23 + 10 unequal charges on the sphere S² with the logarithmic repulsion −ln r

33 classical particles lie on the unit sphere in ℝ³: 23 of kind A with charge q = 1 and 10 of kind B with charge q = 6. A pair at chord distance r has the energy qq′ times −ln r. Enclose the lowest total energy E₀.

Bounds are rounded outwards (lower ones down, upper ones up). Unless stated otherwise, gaps come from the printed bounds.

With t = x·y = 1 − r²/2, two unit charges have f(t) = −½ ln(2 − 2t). The zonal polynomials of S² are P₁ = t, P₂ = (3t² − 1)/2, P₃ = (5t³ − 3t)/2, P₄ = (35t⁴ − 30t² + 3)/8, … By the addition theorem, Σ_ij z_i z_j P_k(t_ij) ≥ 0 for any weights z.

First take z = q. Then any h = Σ c_k P_k ≤ f with c₁, c₂, … ≥ 0 gives E₀ ≥ [6889c₀ − 383h(1)]/2, as Σq = 83 and Σq² = 383. That is the Delsarte–Yudin problem for M = 6889/383 ≈ 17.987 equal particles. If their low multipoles vanished, a particle's partners would have Σ t^j = M⟨t^j⟩ − 1, with the uniform average ⟨t^j⟩, that is −1, 4.9956, −1, 2.5974, −1, 1.5696, … The best h of degree m touches f at the nodes t of their Gauss or Radau rule, with weights w, and proves 191.5 Σ w f. The table uses the unrounded t and w.
m | t (w) | f(t) | lower bound
1 | −0.059 (16.99) | −0.3752 | −1221
2 | −1 (4.2), 0.250 (12.79) | −0.6931, −0.2028 | −1054
3 | −0.611 (8.29), 0.468 (8.69) | −0.5849, −0.03126 | −981.2
4 | −1 (1.8), −0.358 (8.38), 0.558 (6.81) | −0.6931, −0.4997, 0.06179 | −960.0
5 | −0.809 (4.26), −0.135 (7.14), 0.610 (5.59) | −0.6428, −0.4100, 0.1244 | −951.8
6 | −1 (0.75), −0.699 (4.46), −0.066 (6.48), 0.621 (5.3) | −0.6931, −0.6115, −0.3787, 0.1384 | −950.7

A single h touches f at the same t for all pairs, whatever their charges. Instead give pairs of the kinds a and b their own h_ab = c_ab + Σ G_k[a, b] P_k ≤ f. If the matrices G_k are positive semidefinite, each multipole term T_k = ½ Σ_ij q_i q_j G_k[a_i, a_j] P_k(t_ij) is nonnegative, and E is a constant plus Σ_pairs qq′(f − h_ab) + Σ T_k. A certificate of degree 4, checked in interval arithmetic, is
h_AA = −0.23105 + 0.6799 P₁ + 0.3062 P₂ + 0.1641 P₃ + 0.0757 P₄
h_AB = −0.23175 + 0.6526 P₁ + 0.2704 P₂ + 0.119 P₃ + 0.0398 P₄
h_BB = −0.23871 + 0.6265 P₁ + 0.2388 P₂ + 0.0885 P₃ + 0.0217 P₄
The G_k pass an exact positivity test, with determinants 7.1×10⁻⁵, 4.4×10⁻⁶, 0.00036, 5.9×10⁻⁵. The constant is qq′c_ab for each pair, less ½q² Σ_k G_k[a, a] for each particle:
E₀ ≥ 253 × (−0.23105) + 1380 × (−0.23175) + 1620 × (−0.23871) − 11.5 × 1.2259 − 180 × 0.9755 = −954.6687.

Semidefinite programs give the best certificates. The middle columns are the dual optimum's nearest shell with at least 0.05 partners, as t (partners), and are uncertified.
degree | A around A | A around B | B around B | lower bound | seconds
1 | 0.032 (22) | −0.03 (23) | −0.097 (9) | −1220 | 0.09
2 | 0.376 (17.86) | 0.289 (16.73) | 0.192 (6.92) | −1052 | 0.1
4 | 0.733 (11.99) | 0.604 (7.4) | 0.46 (4.31) | −954.6 | 0.2
7 | 0.875 (6.02) | 0.685 (5.55) | 0.479 (3.97) | −939.24 | 0.4
10 | 0.903 (3.85) | 0.729 (4.76) | 0.491 (3.5) | −936.332 | 0.6
16 | 0.915 (2.36) | 0.743 (5.33) | 0.496 (2.74) | −935.700 | 1.1
24 | 0.915 (2.35) | 0.743 (5.35) | 0.496 (2.73) | −935.699 | 2.0

The best of 800 numerical descents (point group C1) has its nearest pairs in these ranges (up to four in a row).
pairs | t (partners) | energy of all such pairs
A around A | 0.94 to 0.89 (2), 0.79 to 0.62 (1.74), 0.56 to −0.37 (10.87), −0.43 to −1 (7.39) | −57.559
A around B | 0.77 to 0.67 (5.7), 0.52 to 0.32 (2.7), 0.19 to −0.56 (10.9), −0.64 to −0.81 (1.8) | −326.567
B around B | 0.52 to 0.43 (2.6), 0.18 to 0.12 (2), −0.21 to −0.24 (0.6), −0.34 to −0.36 (0.8) | −551.381
So −935.699 ≤ E₀ ≤ −935.507. Relative to the correlation energy (the 307.2 saved over random positions), the gap is 4.9% with a single h of degree 6, and with matrices 93% at degree 1, 38% at 2, 6.2% at 4, 1.2% at 7, 0.27% at 10, 0.063% at 16 and 0.063% at 24.

From unrounded values, the last gap comes from f − h on AB pairs (22%), T₁₁ (10%), f − h on AA pairs (9%), T₁₀ (7%) and other terms, each no larger (52% in all). In the degree-24 certificate, the top eigenvectors of G₁, G₂, …, times the charges, weight a B 5.64, 4.94, 3.99, 2.86, 1.68, 0.55, −0.41, −1.11 times as much as an A, against the charge ratio 6.